Particular solutions in a convex quadrilateral

The vertices are A(0, 0), B(6, 0), C(7, 3) and D(3, 4), anticlockwise. Enclose the lowest eigenvalues of the continuum −∇² with hard walls.

Bounds are rounded outwards (lower ones down, upper ones up), and the relative error ε is rounded up.

In polar coordinates about a corner, with θ = 0 on the next side and continuous across the polygon, write [ν] = J_ν(1.08r) sin νθ. If ν is a multiple of 180°/angle, this vanishes on both adjacent sides. The sum u of the terms below solves −∇²u = 1.08²u exactly, and is fitted to be small on the walls. Every fit starts from an accurate finite-element estimate of the level.

corner | angle | terms | r, θ at (4, 2) | value there
A | 53.13° | −0.06[3.388] | 4.472, 26.6° | −0.0249
B | 108.43° | 1.07[1.660] − 0.65[3.320] − 0.66[4.980] | 2.828, 63.4° | 0.6076
C | 85.60° | −0.93[2.103] − 0.31[4.206] + 0.36[6.308] | 3.162, 32.5° | −0.4442
D | 112.83° | 1.63[1.595] − 0.47[3.191] − 0.47[4.786] + 1.46[6.381] | 2.236, 63.4° | 0.8606

side | u at its midpoint, corner by corner | proved bound on its size along the side
AB | 0.0759 − 0.0872 = −0.0113 | 0.020
BC | 0.0040 − 0.0048 = −0.0008 | 0.018
CD | −0.004 + 0.006 = 0.002 | 0.024
DA | −0.0767 + 0.0810 = 0.0043 | 0.013

On the disc of radius 1.65 about (4, 2), the angular mean of u is 0.999 J₀(1.08r), whose square integrates to 0.999²π×1.65²(J₀² + J₁²), with J₀ = 0.350 and J₁ = 0.581 at the rim. So ‖u‖ ≥ 1.98. Then ε = (wall maximum)√area/‖u‖ ≤ 0.024√18.5/1.98 ≤ 0.053, and Moler–Payne puts a level between 1.08²/(1 ± ε), in [1.10, 1.24]. It is λ₁, since finite elements prove λ₂ ≥ 2.36. Longer sums, with the wavenumber refitted, give:

terms | relative error ε | lower | upper | time
16 | 0.015 | 1.152 | 1.188 | 0.1 s
24 | 0.0016 | 1.1686 | 1.1725 | 0.1 s
32 | 0.00012 | 1.17043 | 1.17072 | 0.2 s
40 | 1.4×10⁻⁵ | 1.170563 | 1.170596 | 0.2 s
48 | 4.4×10⁻⁶ | 1.170574 | 1.170585 | 0.2 s

With one corner left out and all 32 terms placed at the others, ε is 0.0048 without D (ν = 1.595), 0.0033 without B (ν = 1.660), 0.00031 without C (ν = 2.103) and 0.00019 without A (ν = 3.388).

Higher levels are enclosed in the same way, and numbered by finite-element bounds on their neighbours.

level | the one before ≤ | the next ≥ | ε, 48 terms | enclosure
2 | 1.18 | 3.33 | 2.3×10⁻⁶ | 2.388342 to 2.388354
3 | 2.39 | 3.99 | 7.2×10⁻⁷ | 3.3747320 to 3.3747370
4 | 3.38 | 5.13 | 2.0×10⁻⁶ | 4.051447 to 4.051464